Error bounds on the dipole moment μ_z of methyllithium

Methyllithium, H₃CLi, has C–Li in that order along the threefold axis z, and one H in the yz plane. It has C–H = 1.11 Å, C–Li = 1.97 Å and ∠HCLi = 113°. Ĥ is the Coulomb Hamiltonian of 8 electrons (4 more are frozen) in 8 orbitals: 3a₁² 1e⁴ 4a₁² of Hartree–Fock (RHF) in cc-pVDZ, and the span of their 4 most occupied MP2 natural virtuals. Its rounded integrals define a finite-basis problem, not the continuum one. Energies are in mEh, with totals counted from E(RHF) = −47.021 Eh. The Fock levels are 3a₁ −818 (53% on C), 1e −447 (52% on C), 4a₁ −284 (78% on C), 5a₁ 579, 2e 655 (52% on H) and 6a₁ 700. Percentages are uncertified weights of orbitals on sets of like atoms and, below, of vectors in excitations i → a of the RHF determinant (only the largest are listed).

ψ is the lowest of 924 ¹A′ states (in Cs), and A is the dipole moment μ_z, Σqz over all charges q, about the centre of nuclear charge (in D). Operators are projected on these states. Enclose ⟨A⟩ in ψ from the means E, a and standard deviations σ, Δ of Ĥ, A in trial states φ: configuration interaction with at most a given number of unpaired electrons, the seniority. A sharp floor under the second level may be used. Bounds are rounded outwards. Widths are taken from the printed bounds; other table entries, intermediate steps and diagnostics use unrounded values.

As an exception, ratios quoted in the text come from the printed numbers. Bounds on sin θ are rounded up, and the worst-case cos θ down.

The one-electron matrix of A has the rounded eigenvalues −3.1, −0.1, 1.67 (×2), 3.68, 4.02 (×2), 4.4, and the frozen electrons add −11.56. Filling the unrounded ones from either end with 4 pairs gives A₋ = −11.3 ≤ A ≤ A₊ = 20.7. Shell by shell, RHF gives −11.557 (frozen electrons) + 2×2.837 (3a₁) + 4×2.862 (1e) + 2×0.143 (4a₁) ≈ 5.85. The determinant's Δ² = 4×1.18² (1e → 2e) + 2×1.49² (4a₁ → 5a₁) + 2×0.347² (4a₁ → 6a₁) + 2×0.266² (3a₁ → 6a₁) + 2×0.242² (3a₁ → 5a₁) ≈ 3.24², and its σ² = 391² is 23% 1e² → 2e², 19% 1e 4a₁ → 5a₁ 2e and 18% 3a₁ 1e → 2e 6a₁. The second ¹A′ level (93% 4a₁ → 2e), rounded down, is β = 494. A verified Cholesky factorization of Ĥ − β plus a rank-one term proves that only ψ lies below it (this step needs the whole matrix, and is not timed below).

Write ψ = φ cos θ + χ sin θ, with χ ⊥ φ. Any admixture of levels above β adds to the spread of φ's energy, so (Temple, Eckart) tan θ ≤ σ/(β − E), which for seniority 0 is 303.7/(494 + 34.1): at worst, sin θ = 0.499 and cos θ = 0.8666. If B ⪰ 0 has mean b in φ, Cauchy–Schwarz gives ⟨B⟩ ≥ ⟨ψ|B|φ⟩²/b ≥ (b cos θ − Δ sin θ)²/b for a positive bracket (Weinhold). Here a = 5.82 and Δ = 3.037. For B = A + 11.3 the bracket is 17.12×0.8666 − 3.037×0.499 = 13.32, so ⟨A⟩ ≥ −11.3 + 13.32²/17.12 ≈ −1.0. For B = 20.7 − A the bracket is 14.88×0.8666 − 3.037×0.499 = 11.38, so ⟨A⟩ ≤ 20.7 − 11.38²/14.88 ≈ 12.0.

The same steps for each trial state, with the milliseconds taken to find it, give:
φ | dimension | ms | E | σ | a | Δ | sin θ ≤ | lower | upper
RHF | 1 | <0.1 | 0.0 | 391 | 5.85 | 3.24 | 0.621 | −3.7 | 14.5
seniority 0 | 70 | 0.4 | −34.1 | 304 | 5.82 | 3.04 | 0.499 | −1.0 | 12.0
seniority 2 | 390 | 6 | −41.4 | 281 | 5.83 | 2.99 | 0.465 | −0.3 | 11.4
seniority 4 | 750 | 33 | −82.6 | 38.6 | 5.77 | 3.15 | 0.0668 | 5.27 | 6.26
seniority 6 | 910 | 64 | −82.8 | 29.8 | 5.77 | 3.15 | 0.0516 | 5.40 | 6.14

Every interval contains the RHF value, 5.84997, so the direction of the correlation shift is not decided. ⟨A⟩ is positive, as seniority 4 is the first to prove. The width at seniority 6 is 9.2 times 0.0806, the distance from RHF's 5.8500 to the uncertified true 5.7694.

Diagonalization (uncertified) gives E₀ = −83.01 and ⟨A⟩ = 5.769, and locates the slack. For some of the trial states, the table compares the bound on sin θ that an exact E₀ would allow with the true value, and then shows what the error χ is made of and how much it changes ⟨A⟩:
φ | E − E₀ | Eckart's √((E − E₀)/(β − E₀)) | true sin θ | χ | unsigned cosine of χ and (A − a)φ | linear term, sin 2θ ⟨χ, Aφ⟩ | ⟨A⟩ − a
seniority 0 | 49 | 0.30 | 0.16 | 96% doubles | 0.031 | −0.031 | −0.049
seniority 2 | 42 | 0.27 | 0.15 | 96% doubles | 0.055 | −0.050 | −0.063
seniority 4 | 0.45 | 0.028 | 0.012 | 78% quadruples | 0.035 | −0.0027 | −0.0029
seniority 6 | 0.26 | 0.022 | 0.0089 | 98% quadruples | 0.016 | −0.00090 | −0.00098

At seniority 2, the bound on sin θ is 3.1 times the truth: it allows for an error only 577 above E₀, while the root-mean-square excitation is 1870. For seniority 2, (A − a)φ is 96% singles and χ mainly doubles, and taking the two as parallel overstates the linear term 18-fold.

With seniority 6's sin θ ≤ 0.0516, other observables are bounded too:
observable | range | RHF | a | Δ | lower | upper
electron repulsion, Σ1/r_ij over pairs of the 8 active electrons (in Eh) | [8.3, 19.1] | 11.74 | 11.61 | 1.41 | 11.45 | 11.78
quadrupole moment Θ_zz, ½Σq(3z² − r²) over all charges q, about the centre of nuclear charge (in ea₀²) | [1.9, 13.9] | 7.96 | 7.96 | 1.60 | 7.78 | 8.15

Varying C–Li, with new orbitals, seniority 6 gives:
C–Li | β − E | σ | sin θ ≤ | range | a | Δ | lower | upper
1.70 Å | 575 | 29.8 | 0.0518 | [−10.1, 19.8] | 5.26 | 2.60 | 4.94 | 5.57
1.97 Å | 577 | 29.8 | 0.0516 | [−11.3, 20.7] | 5.77 | 3.15 | 5.40 | 6.14
2.30 Å | 492 | 30.8 | 0.0624 | [−12.5, 22.1] | 6.4 | 3.93 | 5.8 | 7.0
2.70 Å | 393 | 31.1 | 0.0790 | [−14.1, 24] | 7.0 | 4.80 | 6.1 | 7.9
3.20 Å | 300 | 30.0 | 0.0997 | [−16.7, 26.3] | 7.5 | 5.75 | 6.1 | 8.8